Vibrational levels v = 0 to 7 of ²⁶Mg¹²¹Sb

The ⁴Σ⁻ state of ²⁶Mg¹²¹Sb, not rotating and with electron spin ignored, is modelled in cm⁻¹ on the whole line by

H = −1.773 d²/dx² + V, V = 4909y² + 430y³ − 300y⁴ − 390y⁵, y = 1 − e⁻ˣ < 1.

Here x = 1.5(r − 2.896) for a bond length r in Å, and the reduced mass 21.387 u gives the kinetic coefficient K = 1.773. V was fitted to B3LYP/def2-TZVPP energies from 2.58 to 3.48 Å (rms error 0.5 cm⁻¹ about its unrounded minimum) and made to keep a single well outside that range; the rounded numbers define H.

Enclose the eigenvalues E₀ < … < E₇. Could a single Morse curve have these 8 levels? All claims are about this model, not about experiment.

Bounds, including derived ones and any figure marked "at least", are rounded outwards (lower ones down, upper ones up). Unless stated otherwise, widths and differences come from the printed numbers.

A lower bound on E₇ from a trial function needs one on E₈ first. The Morse curve M = 4610(y + 0.0045)² − 3 lies under V, since V − M ≈ 2.907 − 41.49y + 299y² + 430y³ − 300y⁴ − 390y⁵ is never negative for y ≤ 1 (Sturm's theorem). Its levels, 181.6288(v + ½) − 1.773(v + ½)² − 3, are lower bounds by the min–max principle: E₀ ≥ 87.3, E₁ ≥ 265.4, E₂ ≥ 439.9, E₃ ≥ 610.9, E₄ ≥ 778.4, E₅ ≥ 942.3, E₆ ≥ 1102.6, E₇ ≥ 1259.4 and E₈ ≥ 1412.7.

As trial functions take φ_v = exp(−(52.1 − v)x − 52.3e⁻ˣ) L_v^(104.2 − 2v)(104.6e⁻ˣ), with L a Laguerre polynomial. They are the eigenfunctions of a Morse curve close to 4849.7(y + 0.00574)², and their mean energies ε and variances σ² are rational. Kato's inequalities, ε − σ²/(β − ε) ≤ E_v ≤ ε + σ²/(ε − α) for E_(v−1) ≤ α < ε < β ≤ E_(v+1), pass each level's best bound so far to its neighbour. Going down, the first step is 1300.434 − 82.13/(1412.7 − 1300.434) for E₇. Going up from E₀ ≤ 92.91, the first step is 275.940 + 40.61/183.03 for E₁.

v | ε | σ² | lower | upper
0 | 92.901 | 19.51 | 92.79 | 92.91
1 | 275.940 | 40.61 | 275.71 | 276.17
2 | 455.530 | 39.72 | 455.30 | 455.76
3 | 631.632 | 32.44 | 631.44 | 631.82
4 | 804.207 | 28.77 | 804.03 | 804.38
5 | 973.221 | 34.47 | 973.01 | 973.43
6 | 1138.641 | 52.14 | 1138.31 | 1138.96
7 | 1300.434 | 82.13 | 1299.70 | 1300.95

Lehmann's method uses all functions at once: if (H − λ)(H − 1412.7) is negative on a j-dimensional space, at least j levels lie between λ and 1412.7, and as at most 8 lie below that, E_(8−j) > λ. Take exp(−(45.1 + k)x − 52.3e⁻ˣ) for k = 0, …, N − 1, which span φ₀ to φ₇ at N = 8. With Ritz values from above, the widths for some of the levels, in parts per million of the fundamental (183.1 cm⁻¹), are as follows. The first row is the table above, and the others are taken before rounding. Only the first row's time includes optimizing the exponents.

functions | E₀ | E₁ | E₃ | E₅ | E₆ | E₇ | time
one each | 660 | 2500 | 2100 | 2300 | 3500 | 6800 | 600 ms
N = 8 | <0.001 | 0.038 | 19 | 310 | 720 | 3100 | 9 ms
N = 12 | <0.001 | <0.001 | <0.001 | 0.020 | 0.051 | 27 | 10 ms
N = 16 | <0.001 | <0.001 | <0.001 | <0.001 | <0.001 | 0.0011 | 20 ms

For v = 2, 3 and 4, ε is provably below E_v (by up to 0.022), so the mean alone would have been a false upper bound. The best of these enclosures for ²⁶Mg¹²¹Sb, rounded outwards, are:

v | E_v | E_v − 2E_(v−1) + E_(v−2)
0 | [92.80104, 92.80105] | –
1 | [275.92364, 275.92365] | –
2 | [455.55021, 455.55022] | [−3.49605, −3.49601]
3 | [631.65415, 631.65416] | [−3.52265, −3.52261]
4 | [804.20890, 804.20891] | [−3.54921, −3.54917]
5 | [973.18804, 973.18805] | [−3.57563, −3.57559]
6 | [1138.56544, 1138.56545] | [−3.60176, −3.60172]
7 | [1300.31536, 1300.31537] | [−3.62750, −3.62746]

A Morse spectrum has equal second differences, so these levels are not one. Extrapolating it from the lowest three gives 21E₂ − 35E₁ + 15E₀ for v = 7. That lies in [1301.24226, 1301.24297], and is too high by at least 0.92 cm⁻¹.

Gaps and ratios use the printed bounds unless stated. Intermediate decimals and uncertified values are each rounded from full precision.